One proton and seven neutrons in the 0f7/2 shell with an attraction in J = 2 pairs alone: bounds on the lowest T = 3 level

One proton and seven neutrons occupy one j = 7/2 orbit, a finite basis of 16 states. In MeV,
H = −n₂,
where n_J counts the pairs of angular momentum J = 0, …, 7 (isospin 1 for even J, 0 for odd). The lowest level thus has as many J = 2 pairs as its quantum numbers permit. Bound E, the lowest of the seven levels with isospin T = 3 and any total spin I.

After allowing for any numerical error, bounds are rounded outwards (lower ones down, upper ones up). Gaps and percentages come from the printed numbers.

⟨H⟩ depends only on the mean n_J ≥ 0, so minimizing it under any conditions that every state obeys bounds E from below. There are 8·7/2 = 28 pairs, so E ≥ 28·(−1) = −28. Written as a sum over pairs, T² fixes Y = n₀ + n₂ + n₄ + n₆ at T(T + 1)/2 + 3·8·6/8 = 24. These sum rules give −24.00, at n₁ = 4 and n₂ = 24.

The square of the rank-k multipole operator (k = 1, …, 7) can't be negative. Recoupled into pairs, it is G_k = 8 + 2 Σ R_k(J) n_J ≥ 0, with R_k(J) = −8(−1)^J{7/2 7/2 J; 7/2 7/2 k} (a 6j symbol). The isovector one (k ≥ 1) is G′_k = 24 + 2 (Σ_(J even) − 3 Σ_(J odd)) R_k(J) n_J ≥ 0. The SO(5) quasi-spin Casimir gives n₀ = [(8 − v)(14 − v)/4 + t(t + 1) − 12]/8 at seniority v and reduced isospin t. State counting allows (v, t) = (2, 1) and (2, 0), with n₀ = 1 and 3/4, so 3/4 ≤ n₀ ≤ 1.

Of these 16 inequalities the minimum violates seven. Each step imposes the violated one that raises the bound most. Only the closest runners-up are named, and bounds come from the unrounded minima.
1. G₁ = 8 − (126 n₀ + 118 n₁ + 102 n₂ + 78 n₃ + 46 n₄ + 6 n₅ − 42 n₆ − 98 n₇)/63 is −38.3 there. Imposing G₁ ≥ 0 gives E ≥ −13.23, at n₂ = 119/9, n₆ = 97/9 and n₇ = 4. In its place, G₇ (which was −8.2) would give −15.20, G₄ (which was −5.1) would give −22.34 and G₆ (which was −11) would give −22.55.
2. G₄ = 8 + (1386 n₀ + 506 n₁ − 462 n₂ − 606 n₃ + 154 n₄ + 618 n₅ − 462 n₆ + 98 n₇)/693 is −7.43 there. Imposing G₄ ≥ 0 gives E ≥ −9.97, at n₀ = 92/33, n₂ = 329/33, n₆ = 371/33 and n₇ = 4. In its place, G₇ (which was −4.4) would give −10.99, G₃ (which was −2.7) would give −12.00 and G′₁ (which was −8.9) would give −12.25.
3. G₇ = 8 − (12870 n₀ − 10010 n₁ + 6006 n₂ − 2730 n₃ + 910 n₄ − 210 n₅ + 30 n₆ − 2 n₇)/6435 is −6.93 there. Imposing G₇ ≥ 0 gives E ≥ −7.79, at n₁ ≈ 0.296, n₂ ≈ 7.79, n₄ ≈ 8.17, n₆ ≈ 8.04 and n₇ ≈ 3.70. In its place, n₀ ≤ 1 would give −8.78.
4. G₆ = 8 + (858 n₀ − 286 n₁ − 286 n₂ + 442 n₃ − 286 n₄ + 106 n₅ − 22 n₆ + 2 n₇)/429 is −3.23 there. Imposing G₆ ≥ 0 gives E ≥ −7.59, at n₀ ≈ 0.8438, n₁ ≈ 0.9940, n₂ ≈ 7.585, n₄ ≈ 5.174, n₆ ≈ 10.397 and n₇ ≈ 3.006. In its place, n₀ ≥ 3/4 would give −7.61.
5. G₃ = 8 − (462 n₀ + 286 n₁ + 22 n₂ − 186 n₃ − 202 n₄ + 6 n₅ + 238 n₆ − 98 n₇)/231 is −0.55 there. Imposing G₃ ≥ 0 gives E ≥ −7.56, at n₀ = 3/7, n₁ = 20/49, n₂ ≈ 7.56, n₄ = 255/49, n₅ ≈ 1.90, n₆ = 227/21 and n₇ = 22/13.
6. Imposing n₀ ≥ 3/4 gives E ≥ −7.52, at n₀ = 3/4, n₁ = 23/28, n₂ = 631/84, n₃ = 3/44, n₄ ≈ 5.37, n₅ ≈ 0.332, n₆ ≈ 10.37 and n₇ ≈ 2.78.
Now all 16 hold. The linear program's multipliers give a certificate, in which no term after the first is negative in this sector. Using Σ n_J = 28,
H = −631/84 + (5/32) G₁ + (9/32) G₄ + (65/112) G₇ + (13/32) G₆ + (5/32) G₃ + (1/7) (n₀ − 3/4) + (13/21) (Y − 24) ≥ −631/84.
Leaving out one group at a time, the linear program falls to −13.96 without the odd-rank G_k, to −7.68 without the even-rank G_k and to −7.56 without seniority, and can spare the G′_k.

Trial states in this sector bound E from above. The best T = 3 vector in 8 determinants (9 ms), with n_J ≈ 0.75, 0.39, 4.70, 0.89, 7.37, 0.88, 11.17, 1.84, gives E ≤ −4.70. The best vector's excess of 2.82 MeV over −7.52 comes from the certificate's terms (multiplier times value in the unrounded state), led by (65/112)·2.03 for G₇ (42%), (13/32)·1.75 for G₆ (25%), (9/32)·1.11 for G₄ (11%), (5/32)·1.97 for G₃ (11%) and (5/32)·1.90 for G₁ (11%).

For O of the form a†a†a† (T1) or a†a†a (T2), the three-body terms of O†O + OO† ≥ 0 cancel, which leaves 37 matrix conditions on the n_J, of size ≤ 8. Step 6 violates 15, above all T2 at rank 9/2 and isospin 1/2. That one implies 28 n₀ + 55 n₁ − 37 n₂ + 165 n₃ − 6 n₄ + 58 n₅ + 18 n₆ − 53 n₇ ≥ 0, where step 6 has −174, and this cut alone gives −7.00. With all 37, a minimum (uncertified) has n_J ≈ 0.75, 0.48, 6.04, 0.71, 6.65, 0.91, 10.56, 1.90.
conditions | E ≥ | gap | time
sum rules | −24.00 | 1930% | <1 ms
linear program | −7.52 | 282% | 1 ms
+ T1 | −6.55 | 185% | 10 ms
+ T2 | −6.04 | 134% | 40 ms
Gaps to the upper bound are shares of the 1 MeV spread of the pair energies. So −6.04 ≤ E ≤ −4.70 MeV, with the lower bound from the T2 row, whose own certificate isn't printed.

For 8 nucleons, each isospin has its own value of Y, and so its own two lower bounds and upper bound:
T | levels | linear program | + T1, T2 | E ≤
0 | 134 | −10.50 | −7.79 | −6.65
1 | 184 | −10.06 | −7.52 | −6.76
2 | 64 | −9.20 | −6.89 | −5.87
3 | 7 | −7.52 | −6.04 | −4.70
4 | 1 | −5.00 | −5.00 | −4.99
The best trial state has T = 1, but these figures don't exclude T = 0 or 2 as the lowest.